What does it cost to align the spins of U¹⁵⁺?

The uranium ion U¹⁵⁺ has 77 electrons and a fixed nucleus, with H = Σᵢ(−½∇ᵢ² − 92/rᵢ) + W (continuum, nonrelativistic, atomic units), where W sums 1/rᵢⱼ over 2926 pairs. Bound the lowest energy E(S) at total spin S = 1/2, 13/2, 23/2, 35/2, 47/2, 57/2, 67/2, 75/2 and 77/2, and compare it with the ground state's, E₀.

Bounds, including those on the percentage cost of full polarization, are rounded outwards (lower ones down, upper ones up). Gaps and percentages come from the printed numbers.

The Hartree–Fock determinant [Xe] 4f¹⁴ 5d⁹ ²D gives E₀ ≤ −25603. A multiplet of spin S or more has a component with 77/2 + S electrons up and 77/2 − S down, which fill levels separately. Without W, shell n holds n² of each at −4232/n²:

S | up, by shell | down, by shell | Σ 1/(2n²) | E(S) ≥
1/2 | 1 + 4 + 9 + 16 + 9 | 1 + 4 + 9 + 16 + 8 | 217/50 | −36734
13/2 | 1 + 4 + 9 + 16 + 15 | 1 + 4 + 9 + 16 + 2 | 217/50 | −36734
23/2 | 1 + 4 + 9 + 16 + 20 | 1 + 4 + 9 + 13 | 689/160 | −36449
35/2 | 1 + 4 + 9 + 16 + 25 + 1 | 1 + 4 + 9 + 7 | 1219/288 | −35826
47/2 | 1 + 4 + 9 + 16 + 25 + 7 | 1 + 4 + 9 + 1 | 1189/288 | −34944
57/2 | 1 + 4 + 9 + 16 + 25 + 12 | 1 + 4 + 5 | 71/18 | −33386
67/2 | 1 + 4 + 9 + 16 + 25 + 17 | 1 + 4 | 269/72 | −31623
75/2 | 1 + 4 + 9 + 16 + 25 + 21 | 1 | 79/24 | −27861
77/2 | 1 + 4 + 9 + 16 + 25 + 22 | 0 | 101/36 | −23747

This already excludes S = 77/2 for the ground state. Smearing the 77 electrons to Gaussians of width s lowers their repulsion, and their difference from a screening charge (charges q shaped like exp(−r²/a²)) has a positive Coulomb energy. Dropping that square gives Onsager's inequality W ≥ Σᵢu(rᵢ) − D, with u(r) = maxₛ[Σq erf(r/√(a² + s²))/r − 1/(√(2π)s)] and D = ΣΣqq′/√(π(a² + a′²)). That leaves independent electrons, whose lowest levels we add up. In −½∇² − 92/r + u with no condition on the spin, (q, a) = (3.4, 0.022), (13.8, 0.078), (33.6, 0.24), (25.9, 0.6) gives D ≤ 9119.35 and, per electron, the lower bounds 1s² −3732.44, 2s² −660.85, 2p⁶ −641.49, 3s² −176.14, 3p⁶ −166.31, 3d¹⁰ −147.45, 4s² −52.67, 4p⁶ −48.03, 4d¹⁰ −39.23, 4f¹⁴ −27.06, 5s² −19.21, 5p⁶ −17.33, 5d⁹ −13.94, so E₀ ≥ −16892.68 − 9119.35 ≥ −26013.

Refitting the screening for each S, and taking a determinant of that spin, brackets each excitation energy:

S | determinant | E(S) ≤ | E(S) ≥ | E(S) − E₀
1/2 | [Xe] 4f¹⁴ 5d⁹ | −25603 | −26013 | 0 to 410
13/2 | [Kr] 4d¹⁰ 4f¹⁴ 5s² 5p⁴ 5d⁵ 5f⁶ | −25574 | −25980 | 0 to 439
23/2 | [Kr] 4d¹⁰ 4f¹¹ 5s 5p³ 5d⁵ 5f⁷ 6s 6p³ | −25503 | −25900 | 0 to 510
35/2 | [Kr] 4d⁸ 4f⁷ 5s 5p³ 5d⁵ 5f⁷ 5g 6s 6p³ 6d⁵ | −25335 | −25716 | 0 to 678
47/2 | [Ar] 3d¹⁰ 4s² 4p³ 4d⁵ 4f⁷ 5s 5p³ 5d⁵ 5f⁷ 5g⁹ 6s 6p³ 6d³ | −25071 | −25434 | 169 to 942
57/2 | [Ar] 3d⁶ 4s 4p³ 4d⁵ 4f⁷ 5s 5p³ 5d⁵ 5f⁷ 5g⁹ 6s 6p³ 6d⁵ 6f³ | −24369 | −24701 | 902 to 1644
67/2 | [Ne] 3s 3p³ 3d⁵ 4s 4p³ 4d⁵ 4f⁷ 5s 5p³ 5d⁵ 5f⁷ 5g⁹ 6s 6p³ 6d⁵ 6f⁷ 7s | −23414 | −23706 | 1897 to 2599
75/2 | 1s² 2s 2p³ 3s 3p³ 3d⁵ 4s 4p³ 4d⁵ 4f⁷ 5s 5p³ 5d⁵ 5f⁷ 5g⁹ 6s 6p³ 6d⁵ 6f⁷ 6g 7s 7p³ | −20567 | −20795 | 4808 to 5446
77/2 | 1s 2s 2p³ 3s 3p³ 3d⁵ 4s 4p³ 4d⁵ 4f⁷ 5s 5p³ 5d⁵ 5f⁷ 5g⁹ 6s 6p³ 6d⁵ 6f⁷ 6g² 7s 7p³ | −16720 | −16913 | 8690 to 9293

Here are the certificates for four of these rows. For S = 35/2, (q, a) = (3.7, 0.023), (14.7, 0.083), (29.3, 0.24), (28.6, 0.73) and D ≤ 8323.58 (the unrounded sum of self-energies near 237, 1039, 1427, 447 and cross terms near 713, 507, 163, 1914, 646, 1230). For S = 47/2, (q, a) = (3.1, 0.021), (12.3, 0.073), (24.6, 0.2), (35.8, 0.65) and D ≤ 8014.48 (the unrounded sum of self-energies near 183, 827, 1207, 787 and cross terms near 566, 428, 193, 1604, 760, 1461). For S = 67/2, (q, a) = (3.3, 0.022), (11.6, 0.075), (26.1, 0.27), (35, 0.77) and D ≤ 6709.59 (the unrounded sum of self-energies near 197, 716, 1007, 635 and cross terms near 553, 359, 169, 1219, 592, 1263). For S = 77/2, (q, a) = (3.3, 0.034), (12.6, 0.12), (30.2, 0.34), (30.5, 0.91) and D ≤ 5696.75 (the unrounded sum of self-energies near 128, 528, 1070, 408 and cross terms near 376, 329, 125, 1191, 472, 1070). Lower bounds on the filled levels:

subshell | S = 35/2 | S = 47/2 | S = 67/2 | S = 77/2
1s | 1↑ 1↓ −3748.34 | 1↑ 1↓ −3756.65 | 1↑ 1↓ −3807.06 | 1↑ −3909.77
2s | 1↑ 1↓ −676.15 | 1↑ 1↓ −683.94 | 1↑ 1↓ −727.50 | 1↑ −780.13
2p | 3↑ 3↓ −656.88 | 3↑ 3↓ −664.88 | 3↑ 3↓ −709.99 | 3↑ −770.40
3s | 1↑ 1↓ −190.27 | 1↑ 1↓ −196.63 | 1↑ −225.29 | 1↑ −246.93
3p | 3↑ 3↓ −180.53 | 3↑ 3↓ −187.06 | 3↑ −217.05 | 3↑ −241.01
3d | 5↑ 5↓ −161.91 | 5↑ 5↓ −168.80 | 5↑ −202.07 | 5↑ −229.40
4s | 1↑ 1↓ −63.12 | 1↑ 1↓ −66.94 | 1↑ −80.75 | 1↑ −90.06
4p | 3↑ 3↓ −58.53 | 3↑ −62.41 | 3↑ −76.63 | 3↑ −86.63
4d | 5↑ 3↓ −49.92 | 5↑ −53.94 | 5↑ −69.19 | 5↑ −79.91
4f | 7↑ −38.31 | 7↑ −42.69 | 7↑ −59.77 | 7↑ −70.19
5s | 1↑ −24.15 | 1↑ −25.34 | 1↑ −31.42 | 1↑ −35.33
5p | 3↑ −22.11 | 3↑ −23.27 | 3↑ −29.36 | 3↑ −33.44
5d | 5↑ −18.38 | 5↑ −19.50 | 5↑ −25.62 | 5↑ −29.77
5f | 7↑ −13.65 | 7↑ −14.70 | 7↑ −20.74 | 7↑ −24.53
5g | 1↑ −8.87 | 9↑ −9.72 | 9↑ −14.78 | 9↑ −17.95
6s | 1↑ −11.31 | 1↑ −11.81 | 1↑ −13.87 | 1↑ −15.39
6p | 3↑ −10.44 | 3↑ −10.93 | 3↑ −12.91 | 3↑ −14.44
6d | 5↑ −8.90 | 3↑ −9.38 | 5↑ −11.19 | 5↑ −12.63
6f | empty | empty | 7↑ −9.01 | 7↑ −10.16
6g | empty | empty | empty | 2↑ −7.34
7s | empty | empty | 1↑ −7.72 | 1↑ −8.10
7p | empty | empty | empty | 3↑ −7.65

So E(35/2) ≥ −17391.96 − 8323.58 ≥ −25716, E(47/2) ≥ −17419.49 − 8014.48 ≥ −25434, E(67/2) ≥ −16995.97 − 6709.59 ≥ −23706 and E(77/2) ≥ −11215.36 − 5696.75 ≥ −16913. As −25434 > −25603, every ground state of U¹⁵⁺ has S ≤ 45/2. S = 35/2 is not excluded: its determinant is 268 above the best one, but its gap is 381. Between neighbouring rows the bounds prove E(47/2) < E(57/2), E(57/2) < E(67/2), E(67/2) < E(75/2) and E(75/2) < E(77/2).

Each gap, split by evaluating the steps in the determinant, against its exchange energy X (uncertified):

S | gap | smearing loss | dropped square | the rest | X | gap/X
1/2 | 410 | 178 | 228 | 4 | 423 | 0.97
13/2 | 406 | 176 | 227 | 3 | 423 | 0.96
23/2 | 397 | 172 | 222 | 3 | 418 | 0.95
35/2 | 381 | 164 | 214 | 3 | 410 | 0.93
47/2 | 363 | 155 | 205 | 3 | 410 | 0.89
57/2 | 332 | 140 | 190 | 2 | 395 | 0.84
67/2 | 292 | 121 | 168 | 3 | 385 | 0.76
75/2 | 228 | 91 | 135 | 2 | 356 | 0.64
77/2 | 193 | 71 | 120 | 2 | 333 | 0.58

From S = 1/2 to 77/2 the antiparallel pairs, which no Fermi hole keeps apart, go from 1482 to 0, and the smearing loss from 42% to 21% of X. Full polarization costs between 33.9% and 35.8% of the total binding energy.